Width of the first band of the optical superlattice 0.6 cos 2x − 2 cos 8x

An atom on the infinite line has H = −d²/dx² + V with V = 0.6 cos 2x − 2 cos 8x, of period π, in recoil units. Bound the width of band 1, counting the lowest as 1.

Bounds are rounded outwards (lower ones down, upper ones up). Percentages, and bounds on the width for this V, come from the printed numbers.

V is even, so by Floquet theory gap n lies between the levels aₙ and bₙ that grow out of cos nx and sin nx. Band 1 runs from a₀ to min(a₁, b₁), and bounding all three as below shows that these are a₀ and b₁. Adding the amplitudes gives V ≥ v = −2.6.

a₀ is the lowest level among 1, cos 2x, cos 4x, …, where
V × 1 = 0.6 cos 2x − 2 cos 8x
V cos 2x = 0.3 + 0.3 cos 4x − cos 6x − cos 10x
V cos 4x = 0.3 cos 2x − cos 4x + 0.3 cos 6x − cos 12x
Twice the mean of f(H − E)g, for f and g up to cos 4x, is the matrix

  [−2E, 0.6, 0]
  [0.6, 4 − E, 0.3]
  [0, 0.3, 15 − E]

At E = −0.044 its pivots in Gaussian elimination (exact in sign) are 0.0880, −0.0469 and 17.0. As one is negative, min–max gives a₀ < −0.044. On the omitted waves H − E ≥ q² + v − E, where q ≥ 6 is the wave number. So the Schur complement is at least the matrix minus Σ uuᵀ/(q² + v − E), with u each wave's column of couplings. For the lower bound take E = −0.078:

omitted | u | denominator
cos 6x | (0, −1, 0.3) | 36 − 2.6 + 0.078 = 33.478
cos 8x | (−2, 0, 0) | 64 − 2.6 + 0.078 = 61.478
cos 10x | (0, −1, 0) | 100 − 2.6 + 0.078 = 97.478
cos 12x | (0, 0, −1) | 144 − 2.6 + 0.078 = 141.478

The entries that change are
(1, 1): 0.156 − 4/61.478 ≈ 0.090936
(2, 2): 4.078 − 1/33.478 − 1/97.478 ≈ 4.037871
(2, 3): 0.3 + 0.3/33.478 ≈ 0.308961
(3, 3): 15.078 − 0.09/33.478 − 1/141.478 ≈ 15.068243

The pivots become 0.0909, 0.0790 and 13.9. As none is negative, a₀ ≥ −0.078.

b₁ is the lowest level among sin x, sin 3x, sin 5x, …, where
V sin x = −0.3 sin x + 0.3 sin 3x + sin 7x − sin 9x
V sin 3x = 0.3 sin x + 1.3 sin 5x − sin 11x
V sin 5x = 1.3 sin 3x + 0.3 sin 7x − sin 13x
Up to sin 5x the matrix is

  [0.7 − E, 0.3, 0]
  [0.3, 9 − E, 1.3]
  [0, 1.3, 25 − E]

At E = 0.69 its pivots are 0.0100, −0.690 and 26.8. As one is negative, b₁ < 0.69. For the lower bound take E = 0.654:

omitted | u | denominator
sin 7x | (1, 0, 0.3) | 49 − 2.6 − 0.654 = 45.746
sin 9x | (−1, 0, 0) | 81 − 2.6 − 0.654 = 77.746
sin 11x | (0, −1, 0) | 121 − 2.6 − 0.654 = 117.746
sin 13x | (0, 0, −1) | 169 − 2.6 − 0.654 = 165.746

The entries that change are
(1, 1): 0.046 − 1/45.746 − 1/77.746 ≈ 0.0112778
(1, 3): 0 − 0.3/45.746 ≈ −0.0065580
(2, 2): 8.346 − 1/117.746 ≈ 8.3375071
(3, 3): 24.346 − 0.09/45.746 − 1/165.746 ≈ 24.3379993

The pivots become 0.0113, 0.357 and 18.2. As none is negative, b₁ ≥ 0.654.

So 0.698 ≤ b₁ − a₀ ≤ 0.768. With other numbers of waves in each sector:

waves | a₀ | b₁ | uncertainty/width | time
1 | [−0.15, 0.01] | [0.649, 0.701] | 29% | 2 ms
2 | [−0.078, −0.044] | [0.654, 0.690] | 9.6% | 2 ms
3 | [−0.078, −0.044] | [0.654, 0.690] | 9.6% | 2 ms
4 | [−0.078, −0.044] | [0.655, 0.669] | 6.6% | 2 ms
5 | [−0.07592, −0.07578] | [0.655794, 0.655812] | 0.022% | 2 ms
6 | [−0.0759135, −0.0759114] | [0.6557952, 0.6557979] | 0.00066% | 2 ms

The width therefore lies in [0.7317066, 0.7317114], about 73% of the free value 1 − 0.

A band's Wannier function is centred on x = 0 if its two edges have the same parity, and on π/2 otherwise (Kohn, Zak). Certified with up to 24 waves, and rounded outwards:

band | bottom | top | centre
1 | a₀ ≥ −0.076 | b₁ ≤ 0.656 | π/2
2 | a₁ ≥ 1.254 | b₂ ≤ 3.952 | π/2
3 | a₂ ≥ 3.994 | b₃ ≤ 8.898 | π/2

Changing one amplitude:

amplitude of cos 8x | width of band 1
2 | [0.731, 0.732]
0 | [0.733, 0.734]
−1 | [0.733, 0.734]
−2 | [0.731, 0.732]
−4 | [0.725, 0.726]
−6 | [0.715, 0.716]